Weighted clusters for the SU(3) Heisenberg model on the honeycomb lattice with third-neighbour bonds, J = (1, 0.3)

SU(3) spins, each with three colours, sit on the infinite honeycomb lattice with third-neighbour bonds. Its 2D cell has two sites (A1, A2), and A2(−1,0) is A2 shifted by (−1,0) cells. Each cell's six bonds form two symmetry classes:
class 1, J₁ = 1: A1–A2, A1–A2(−1,0), A1–A2(0,−1) (first neighbours, making a connected net)
class 2, J₂ = 0.3: A1–A2(1,−1), A1–A2(−1,1), A1–A2(−1,−1) (third neighbours, making separate nets)
H = Σ J Pᵢⱼ counts each bond once. Pᵢⱼ swaps two sites' colours. Bound the ground-state energy per site, e.

Bounds are rounded outwards (lower ones down, upper ones up), and a tiny safety margin can shift even round values. Unless stated otherwise, gaps and percentages come from the printed numbers.

Let p₁, p₂ be the means of ⟨P⟩ over each class. Then e = 1.5 p₁ + 0.45 p₂. The contents of Young diagrams with at most three rows show 3p₁ ≥ −2 on a three-arm star (A1, A2, A2(−1,0), A2(0,−1)) and 6p₁ + 3p₂ ≥ −3 on a complete bipartite graph of 3 + 3 sites (A1, A1(1,0), A1(1,−1), A2, A2(0,−1), A2(1,−1)). Multiplying by 0.2 and 0.15 and summing gives e ≥ −0.8500.

Any state bounds e from above. These repeat a unit along the given cell vectors, perhaps with commuting or disjoint gates on top, so that interval arithmetic can evaluate them on the infinite lattice.
optimized unit | repeated by | e ≤
two unentangled spins | (1,0) (0,1) | 10⁻⁶
one 6-site cluster | (1,1) (1,−2) | −0.4017
two 10-site clusters joined by four 3-site and four 2-site gates | (5,−5) (1,1) | −0.4575

For Anderson's cluster bound, spread one cell's total couplings, 3 for p₁ and 0.9 for p₂, over the matching terms in a cluster, to make an operator W. Averaged over its symmetry copies, ⟨W⟩ = 2e in the ground state, so e ≥ λ/2 for its lowest eigenvalue λ. The weights can be tuned, and other terms added with weights that cancel over equivalent places, since neither changes that average. These are five of 37 clusters tried with tuned weights, each the best trade-off of bound and simplicity in its size range, except IV, picked as a weaker contrast:
I, a square with one of its 14 neighbours: A1, A2, A1(1,−1), A2(1,−1), A1(1,0)
II, a square with two of its 14 neighbours: A1, A2, A1(1,−1), A2(1,−1), A1(1,0), A2(0,−1)
III, a hexagon with three of its 17 neighbours: A1, A2(−1,0), A1(0,1), A2(1,0), A1(1,0), A2(0,−1), A2, A2(1,−1), A1(1,−1)
IV, a hexagon with three of its 19 neighbours: A1, A2(−1,0), A1(0,1), A2(0,1), A1(1,0), A2(1,−1), A2(1,0), A2(0,−1), A2(−1,1)
V, a hexagon with five of its 17 neighbours: A1, A2(−1,0), A1(0,1), A2(1,0), A1(1,0), A2(0,−1), A2, A2(1,−1), A1(1,−1), A2(−1,1), A2(0,1)

The table has certified lower bounds on e, with the number of free weights in brackets. The gap is from a row's best bound to the best trial state's energy, relative to 1.1075, that state's depth below the infinite-temperature energy 0.65.
cluster | sites | bonds by class | equal weights | tuned weights | added pair terms | added three-site terms | gap | seconds
I | 5 | 4+2 | −1.0427 | −0.9751 (1) | −0.9115 (3) | −0.8763 (6) | 38% | 0.2
II | 6 | 6+3 | −0.8763 | none free | none free | none free | 38% | 0.1
III | 9 | 9+5 | −0.8781 | −0.7434 (6) | −0.7157 (15) | −0.7007 (46) | 22% | 3
IV | 9 | 6+6 | −1.3839 | none free | −1.0236 (2) | −1.0219 (4) | 51% | 0.8
V | 11 | 11+7 | −0.8376 | −0.7039 (8) | −0.6776 (24) | not run | 20% | 13
On V, tuned weights close 35% of the gap from −0.8376 and added pair terms 6.9%. The 6 sites of II beat the 9 of IV by 0.1456.

Number the sites of V from 1 to 11. Each row's terms share its weight evenly.
for | terms | equal weight | mean in a ground state of that W | tuned weight
p₁ | 1–2, 4–5 | 6/11 | −0.945 | 0.264
p₁ | 1–6, 5–8 | 6/11 | −0.473 | 0.5
p₁ | 1–7, 5–7 | 6/11 | −0.357 | 1.189
p₁ | 3–7 | 3/11 | −0.090 | 0.525
p₁ | 3–10, 3–11 | 6/11 | −0.875 | 0.261
p₁ | 6–9, 8–9 | 6/11 | −0.455 | 0.261
p₂ | 1–8, 5–6 | 9/35 | −0.004 | 0.367
p₂ | 1–10, 5–11 | 9/35 | 0.031 | 0.196
p₂ | 2–3, 3–4 | 9/35 | 0.170 | 0.196
p₂ | 7–9 | 9/70 | −0.058 | 0.141
Equal weights let p₁ be −0.945 on 1–2 but −0.090 on the equivalent 3–7. Tuning gives these two terms the weights 0.13 and 0.53, and both means become −0.515 in a mixture of the tuned W's lowest states. For the Young diagrams [4,4,3], [5,3,3], [6,3,2], [5,4,2], [7,2,2], W's lowest levels are −1.4077, −1.4075, −1.3735, −1.3569, −1.2259, and no other sector goes below the least of them. With these rounded weights, interval Cholesky factorization proves W ≥ −1.4078, so e ≥ −0.7039.

That optimum still tells apart operators that the lattice makes equivalent. Added terms equalize the sets (a), (b) and (c) in turn, each the best of up to four tried, using 15 of the 16 further free weights.
set | added terms | mean just before its turn | weight
(a) | P on 1–3, 3–5 | 0.333 | 0.145
(a) | P on 1–5 | 0.301 | 0.008
(a) | P on 1–9, 5–9 | 0.406 | 0.034
(a) | P on 2–6, 4–8 | −0.200 | −0.115
(a) | P on 2–7, 4–7 | 0.287 | −0.025
(a) | P on 2–10, 4–11 | 0.557 | −0.003
(a) | P on 6–7, 7–8 | 0.402 | 0.024
(a) | P on 6–8 | 0.330 | −0.008
(a) | P on 7–10, 7–11 | 0.341 | −0.009
(a) | P on 10–11 | −0.357 | −0.051
(b) | P on 2–8, 4–6 | −0.116 | −0.047
(b) | P on 2–11, 4–10 | −0.011 | −0.016
(b) | P on 3–9 | 0.138 | 0.055
(b) | P on 6–10, 8–11 | 0.168 | 0.008
(c) | P on 1–4, 2–5 | 0.335 | −0.031
(c) | P on 1–11, 5–10 | 0.369 | −0.002
(c) | P on 2–9, 4–9 | 0.341 | −0.012
(c) | P on 3–6, 3–8 | 0.383 | 0.045
The ten earlier weights are now 0.38, 0.466, 1.017, 0.496, 0.472, 0.169, 0.287, 0.186, 0.257, 0.17. With this rounding, W ≥ −1.3559, so e ≥ −0.6780, a gain of 0.0259. With unrounded weights, the three steps bring 83%, 15% and 2% of the gain. The table's −0.6776 comes from a separate certificate, with all 24 free weights tuned to seven decimals.

The best lower bound is the table's entry for V with added pair terms, whose certificate isn't printed. So −0.6776 ≤ e ≤ −0.4575, which is 0.4575 to 0.6776 below the unentangled state's 0.
uncertified mean | optimum of cluster V | best trial state | difference × coefficient in e
p₁ | −0.4814 | −0.3930 | 0.1326
p₂ | 0.0991 | 0.2932 | 0.0873
The last column adds up to 0.2199, which differs from cluster V's gap of 0.2201 owing to rounding.

Retuning cluster III, without added terms, at other values of J₂ gives these bounds, beside its uncertified means:
J₂ | e ≥ | p₁ | p₂
−0.3 | −1.1055 | −0.54 | 0.66
−0.1 | −0.9269 | −0.56 | 0.53
0.1 | −0.7986 | −0.56 | 0.30
0.5 | −0.7501 | −0.36 | −0.29
0.7 | −1.0065 | −0.04 | −0.90
1.1 | −1.5548 | −0.02 | −0.92
Used as a trial state at another J₂, the original ground state has energy e + (1.5 p₂)(J₂ − 0.3), which can't be below that row's bound. Since e ≤ −0.4575, J₂ = 1.1 gives p₂ ≥ (−1.5548 + 0.4575)/1.2 ≥ −0.915 and J₂ = −0.3 gives p₂ ≤ (−1.1055 + 0.4575)/(−0.9) ≤ 0.720.